Two-photon Rabi model: can a converged truncation be trusted?

A doublet (σz = ±1, σ₊ = σ₋† = |↑⟩⟨↓|) couples to an untruncated oscillator a. In units of a's quantum,
H = a†a + 2.5σz + 0.48(a² + a†²)(σ₊ + σ₋).
Among the states that H connects to |0,↓⟩ (no quanta), the lowest level seems to settle when a few are kept. Is that plateau the sector's ground energy?

Bounds are rounded outwards (lower ones down, upper ones up). Gaps and percentages come from the printed numbers, and the percentage for the plateau is rounded up.

a²σ₊ annihilates |0,↓⟩, and a†²σ₊ and a†²σ₋ alternately generate |0,↓⟩, |2,↑⟩, |4,↓⟩, |6,↑⟩, |8,↓⟩, …. In this chain d(n) = ⟨n|H|n⟩ and β(n) = ⟨n−1|H|n⟩², counting sites from 0.
|4j,↓⟩: d(2j) = 4j − 2.5, β(2j) = 0.2304(4j)(4j−1).
|4j+2,↑⟩: d(2j+1) = (4j+2) + 2.5 = 4j + 4.5, β(2j+1) = 0.2304(4j+2)(4j+1).
Thus d = −2.5, 4.5, 1.5, 8.5, 5.5, 12.5, 9.5, 16.5, … and β = 0, 0.4608, 2.7648, 6.912, 12.9024, 20.736, 30.4128, 41.9328, ….

Cut after sites 1, 2, 3, 4, 6 and 8, the chain gives the upper bounds −2.5652208, −2.5720775, −2.5734704, −2.5737628, −2.5738590 and −2.5738669.

Further along, a flat wave of alternating sign has about this energy:
n | (d(n) + d(n+1))/2 | β(n+1) | β(n+2) | mean d minus both √β
2 | 5 | 6.912 | 12.9024 | −1.22
4 | 9 | 20.736 | 30.4128 | −1.07
10 | 21 | 106.4448 | 127.1808 | −0.595
20 | 41 | 396.7488 | 435.9168 | 0.203
40 | 81 | 1530.3168 | 1606.3488 | 1.80
100 | 201 | 9354.7008 | 9541.3248 | 6.60
200 | 401 | 37140.9408 | 37511.8848 | 14.6
400 | 801 | 148009.4208 | 148749.0048 | 30.6

For any weight q > 0, a link can lower the energy by at most qψ(n)² + (β/q)ψ(n−1)², by a completed square. So H ≥ diag R, with R(n) = d(n) − q(n) − β(n+1)/q(n+1) and q(0) = 0. The weights q(2j) = 0.64(4j) and q(2j+1) = 0.64(4j+2) give
R(2j) = 4j − 2.5 − 0.64(4j) − 0.36(4j+1) = −2.86,
R(2j+1) = 4j + 4.5 − 0.64(4j+2) − 0.36(4j+3) = 2.14.
So the lowest energy is E ≥ R(0) = −2.86.

Now keep up to 10 sites exact. For the tail, q(2j) = 0.48(4j) and q(2j+1) = 0.5(4j+2) give
R(2j) = 4j − 2.5 − 0.48(4j) − 0.4608(4j+1) = 0.2368j − 2.9608,
R(2j+1) = 4j + 4.5 − 0.5(4j+2) − 0.48(4j+3) = 0.08j + 2.06.
Beyond site 9, R(n) ≥ R(10) = −1.7768 ≥ x = −2.57388, so there the pivots of H − x, eliminated inwards by p(n) = d(n) − x − β(n+1)/p(n+1), are at least q(n). From q(10) = 9.6, rounding down:
p(9): 23.07388 − 87.552/9.6 → 13.95388
p(8): 16.07388 − 70.5024/13.95388 → 11.02134
p(7): 19.07388 − 55.296/11.02134 → 14.0567
p(6): 12.07388 − 41.9328/14.0567 → 9.09076
p(5): 15.07388 − 30.4128/9.09076 → 11.72841
p(4): 8.07388 − 20.736/11.72841 → 6.30586
p(3): 11.07388 − 12.9024/6.30586 → 9.02778
p(2): 4.07388 − 6.912/9.02778 → 3.30824
p(1): 7.07388 − 2.7648/3.30824 → 6.23814
p(0): 0.07388 − 0.4608/6.23814 → 0.00001
All are positive, so E ≥ −2.57388. Each row below is a separate certificate, whose pivots keep more digits than the worked ones. With S = d(0) − E ≈ 0.0739:
last site kept | lower (pivots) | upper (chain cut there) | gap/S | time
1 | −2.73 (tail) | −2.56 | 2.3 | 4 ms
2 | −2.584 | −2.572 | 0.16 | 4 ms
4 | −2.57425 | −2.57376 | 0.0066 | 3 ms
5 | −2.573899 | −2.573838 | 8.3e-4 | 4 ms
7 | −2.5738710 | −2.5738650 | 8.1e-5 | 4 ms
9 | −2.57386824 | −2.57386755 | 9.3e-6 | 4 ms
(tail): set by the least R further out.

So the plateau is the lowest level, to within 0.002% of S. The last trial state peaks on site 0, |0,↓⟩, with ⟨a†a⟩ ≈ 0.0374 and ⟨σz⟩ ≈ −0.976 (uncertified). The first bound is short by 387% of S.